⁵³Fe in the d3/2–f7/2 shell model with a surface delta force, spin 1/2

⁵³Fe is modelled as ten protons and eleven neutrons outside an inert ³²S core, in the finite basis of the orbits 0d3/2 and 0f7/2 at ε = 0 and 2.9 MeV. They interact only through the surface delta force −4πA δ(Ω₁₂), with all radial integrals set to 1 and A = 0.5 MeV for pairs of isospin 0 and 0.4 MeV for isospin 1. Bound E, the lowest of the 6 levels with spin I = 1/2 and either parity.

Bounds are rounded outwards (lower ones down, upper ones up). Gaps come from the printed numbers.

Diagonal elements of the interaction V, in MeV:
d3/2–d3/2, J = 0…3: −0.80, −0.60, −0.16, −0.60
d3/2–f7/2, J = 2…5: −1.71, −0.57, −0.38, −0.73 (T = 0) and 0, −0.15, 0, −0.48 (T = 1)
f7/2–f7/2, J = 0…7: −1.60, −1.05, −0.38, −0.49, −0.19, −0.47, −0.09, −0.82
Between J = 0 pairs in d3/2, f7/2, V ≈ [−0.80, −1.13; −1.13, −1.60].

Average over all determinants of protons (d3/2)⁴ (f7/2)⁶, neutrons (d3/2)⁴ (f7/2)⁷. Pair counts times means of the unrounded V, isospin 0 then 1, are 10·(−0.6000) + 18·(−0.2667) for d3/2–d3/2, 26·(−0.7500) + 78·(−0.2000) for d3/2–f7/2 and 23.625·(−0.6667) + 54.375·(−0.2286) for f7/2–f7/2. With Σε = 37.7, this centroid, taken without regard to spin, is −36.38.

H is the sum over 210 pairs of V + (ε₁ + ε₂)/20, whose lowest eigenvalues, with their (J, T), are at least −2.215 (0⁺, 1), −1.570 (2⁻, 0), −1.374 (1⁺, 0), −0.710 (3⁺, 0) and −0.583 (5⁻, 0). So E ≥ 210·(−2.215) ≥ −465.15. By Sasaki's bound one pair state holds at most (21 − 1)/2 = 10 pairs, so filling the multiplets gives E ≥ 30·(−2.215) + 50·(−1.570) + 30·(−1.374) + 70·(−0.710) + 30·(−0.583) ≥ −253.36.

Minimizing ⟨H⟩ over two-body density matrices that obey necessary conditions gives a lower bound. Coupled to good angular momentum, the matrix has 24 entries, with ⟨I²⟩ = 3/4 and ⟨T²⟩ ≥ 3/4. D, Q and G require ⟨O†O⟩ ≥ 0 for O = aa, a†a† and a†a, and T1 and T2 require ⟨O†O + OO†⟩ ≥ 0 for a†a†a† and a†a†a, in blocks labelled by the rank, parity and isospin of O. Where a row's optimum clearly violates a block not yet imposed, one is named.
conditions | blocks, largest size | E ≥ | gap | violated eigenvalue | time
D | 16, 2 | −295.61 | 10808% | G(1⁺, 0): −21 | 9 ms
DQ | 32, 2 | −40.06 | 160% | G(7⁺, 0): −0.074 | 20 ms
DG | 40, 2 | −40.64 | 184% | Q(5⁺, 0): −0.16 | 20 ms
DQG | 56, 2 | −39.24 | 125% | T2(3/2⁻, 1/2): −0.032 | 30 ms
+T1 | 89, 7 | −39.24 | 125% | T2(3/2⁻, 1/2): −0.032 | 50 ms
+T2 | 128, 20 | −39.11 | 120% | – | 0.2 s
From above, diagonalization in the better parity sector (44 states, 80 ms) gives −36.23. So −39.11 ≤ E ≤ −36.23 MeV, with the lower bound from the +T2 row, whose own certificate isn't printed. Gaps to that upper bound are shares of 2.40 MeV, the depth of V's lowest eigenvalue.

In the trial state, the DQG certificate's squares make up its gap of 3.01 MeV (G 72%, Q 28%). Of its 24 G blocks, these matter most. Listed, from unrounded values, are the lowest eigenvalue at the DQ optimum, the MeV lost if the block is dropped, its squares' value in the trial state, and the main transitions in its leading square.
block | eigenvalue | loss | value | transitions
(3⁺, 0) | −0.05 | 0.10 | 1.54 | 71% f7/2→f7/2, 29% d3/2→d3/2
(5⁺, 0) | −0.07 | 0.057 | 0.44 | 100% f7/2→f7/2
(1⁺, 0) | −0.02 | 0.042 | 0.02 | 62% d3/2→d3/2, 38% f7/2→f7/2
(5⁻, 0) | −0.03 | 0.041 | 0.15 | 91% f7/2→d3/2, 9% d3/2→f7/2

The orbits' occupations (uncertified), and the number of pairs in the fullest J = 0 isotriplet:
optimum | d3/2 | f7/2 | pairs
DQ | 7.82 | 13.18 | 4.24
DQG | 7.88 | 13.12 | 3.50
+T1 | 7.88 | 13.12 | 3.50
+T2 | 7.90 | 13.10 | 3.56
diagonalization | 7.99 | 13.01 | 3.00

The lowest level of each of these spins, with the same H, has these two lower bounds and upper bound:
I | DQG | +T2 | E ≤
1/2 | −39.24 | −39.11 | −36.23
3/2 | −39.27 | −39.11 | −36.44
5/2 | −39.30 | −39.11 | −36.87
7/2 | −39.30 | −39.07 | −38.39
9/2 | −39.24 | −38.89 | −37.01
11/2 | −39.02 | −38.63 | −36.71
13/2 | −38.62 | −38.31 | −36.52
These figures can't order I = 1/2, 3/2, 5/2, 9/2 or 11/2 against I = 7/2. Above the I = 7/2 level, I = 13/2 lies at 0.08 to 2.55 MeV.